The mixture A₅B in a one-dimensional trap, with contact forces

Five bosons A of mass 6 and one particle B of mass 1 move in ℝ, each with p²/2m + ½mx² (ħ = ω = 1). A pair at distance r has V = 0.25δ(r) for AA and V = δ(r) for AB. E is the ground-state energy.

Bounds, including those on the pairs' levels, are rounded outwards (lower ones down, upper ones up). The gap and its percentage come from the printed numbers.

The total mass is 30 + 1 = 31. Post's identity makes H − 1/2 a sum of pair terms ½wp² + ½kr² + V, with k = mm′/31 and w = (m + m′)²/(31mm′). For gδ(r) the lowest level is η√(wk), where 2Γ(¾ − η/2)/Γ(¼ − η/2) = −γ and γ = g/(w³k)^¼.
pair | number | k | w | √(wk) | γ | η | level ≥
AA | 10 | 36/31 | 4/31 | 0.3871 | 1.1186 | 0.9227 | 0.3571
AB | 5 | 6/31 | 49/186 | 0.2258 | 4.1001 | 1.2583 | 0.2841
So E ≥ 0.5 + 10 × 0.3571 + 5 × 0.2841 = 5.4915.

The internal kinetic energy of A₅ can be reshared, since any normalized mix of pᵢ − P/N, pⱼ − P′/N′ and two species' relative momentum is conjugate to r, with P and P′ their total momenta. A share s from N bosons of total mass M gives like pairs w = 4s/M, and n unlike pairs √w = Σ√(s(N − 1)²/Mn) + √((M + M′)²/31MM′n). A gives 0.91 (was 30/31) to AA and 0.09 (was 1/31) to AB (10 ms to optimize).
pair | w, rounded down | √(wk) | γ | η | level ≥
AA | 0.91 × 2/15 ≥ 0.12133 | 0.37537 | 1.17146 | 0.93525 | 0.3510
AB | [√(0.09 × 8/75) + √(31/150)]² ≥ 0.30535 | 0.2431 | 3.670 | 1.2350 | 0.3002
Now E ≥ 0.5 + 10 × 0.3510 + 5 × 0.3002 = 5.5110.

From above take exp(−½Σar²), with a = 0.73 for AA and 0.061 for AB. A pair has ⟨r²⟩ = (1/2)R and ⟨δ⟩ = 1/√(πR), where R is its resistance in a network of conductances a. Modes within A have stiffness 5 × 0.73 + 1 × 0.061 = 3.711. Energies are rounded up.
pair | R | (1/4)a(1/m + 1/m′) | (1/4)kR | ⟨V⟩ | all such pairs
AA | 2/3.711 ≈ 0.5389 | 0.0609 | 0.1565 | 0.1922 | 4.0960
AB | (4/5)/3.711 + 1/0.3050 ≈ 3.494 | 0.0178 | 0.1691 | 0.3019 | 2.4440
With the centre of mass, E ≤ 7.0400.

So 5.5110 ≤ E ≤ 7.0400. The gap 1.5290 is 45% of the trial state's Σ|⟨V⟩| = 3.43, and resharing gained little. Gaussians of the unrounded widths overshoot the reshared levels by totals of 0.5398 for AA and 0.9632 for AB, leaving 0.0260 for the trial state's extra kinetic energy and rounding.

Changing only AB gives:
V for AB | A's share to AB | Post | reshared | upper
−δ(r) | 0.68 | −5.403 | −1.648 | 1.379
0.5δ(r) | 0.052 | 5.302 | 5.305 | 6.214
2δ(r) | 0.13 | 5.617 | 5.663 | 8.389